A Delsarte–Yudin test of a cyclic code of length 30 and dimension 8 over GF(2) as a ground state of 1/r on S²⁹

N = 256 classical particles lie on the unit sphere in ℝ³⁰, and r is the chord between two. The energy E sums 1/r over all 32640 pairs, and E₀ is its minimum. The candidate is the sequences of length 30 over GF(2) that obey the linear recurrence with characteristic polynomial z⁸ + z⁷ + z⁶ + z⁵ + z³ + z² + 1, with each symbol replaced by ±1 and the whole vector normalized.

Bounds are rounded outwards (lower ones down, upper ones up). Unlike other decimals, differences from a bound (also as percentages) use its printed value, and shares of the slack are rounded so that they add up.

Words that differ in w places have the inner product 1 − (1/15)w. The code is linear, and listing it gives each word's partners as 6 at w = 10, 60 at w = 12, 60 at w = 14, 75 at w = 16, 30 at w = 18, 24 at w = 20.

With t = x·y = 1 − r²/2, a pair has f(t) = 1/(2 − 2t)^(1/2). The zonal polynomials of S²⁹ are P₁ = t, P₂ = (30t² − 1)/29, P₃ = (32t³ − 3t)/29, P₄ = (1088t⁴ − 192t² + 3)/899, … Decimals are calculated from unrounded values, and then rounded.
t | partners n | f | P₂ | P₃ | P₄
−1/3 | 24 | 0.6123724 | 7/87 | −5/783 | −397/72819
−1/5 | 30 | 0.6454972 | 1/145 | 43/3625 | −1837/561875
−1/15 | 75 | 0.6846532 | −13/435 | 643/97875 | 0.0024117
1/15 | 60 | 0.7319251 | −13/435 | −643/97875 | 0.0024117
1/5 | 60 | 0.7905694 | 1/145 | −43/3625 | −1837/561875
1/3 | 6 | 0.8660254 | 7/87 | 5/783 | −397/72819
So E/N = ½ Σ n f = 90.97833. The candidate's structure factors S_k = 1 + Σ n P_k are S₁ = 0, S₂ = 0, S₃ = 4096/6525, S₄ = 526592/606825, so it's a 2-design. Any configuration's S_k are sums of squares, and for h = Σ c_k P_k,
2E/N = 256c₀ − h(1) + Σ n (f − h) + Σ_(k≥1) c_k S_k.
A bound needs h ≤ f and c₁, c₂, … ≥ 0.

In an ideal 3-design, the 255 partners would have Σt = −1, Σt² = 113/15, Σt³ = −1. Gauss quadrature puts them at the roots of 3375t² + 435t − 98, that is at −0.2466, 0.1177, with weights 85.14, 169.86. Let h touch f nearby. The divided differences of f at −1/4, −1/4, 1/7, 1/7 are
order 0: 0.6324555, 0.6324555, 0.7637626, 0.7637626
order 1: 0.2529822, 0.3342362, 0.4455282
order 2: 0.2068284, 0.2832887
order 3: 0.1946262
Newton's products expand as
t + 1/4 = 1/4 + P₁
(t + 1/4)² = 23/240 + (1/2) P₁ + (29/30) P₂
(t + 1/4)²(t − 1/7) = 1/336 + (19/224) P₁ + (29/84) P₂ + (29/32) P₃
So h = 0.7161014 + 0.3729049 P₁ + 0.2671265 P₂ + 0.17638 P₃. The slack f − h = (t + 1/4)²(t − 1/7)² f⁽⁴⁾(ξ)/24 is nonnegative, like every derivative of f. Hence E₀/N ≥ (256c₀ − h(1))/2 ≈ (256 × 0.7161014 − 1.532513)/2, and
90.8947 ≤ E₀/N ≤ 90.9784.

These bounds differ by 0.0837, which is 21% of the 0.393 saved over random positions. Of the slack, 2.9% comes from t = −1/3, 0.8% from t = −1/5, 10.6% from t = −1/15, 3.8% from t = 1/15, 4.9% from t = 1/5, 10.8% from t = 1/3 and 66.2% from S₃.

Lower degrees give 89.97 (degree 1, contacts at −0.004) and 90.54 (degree 2, contacts at −1, 0.026).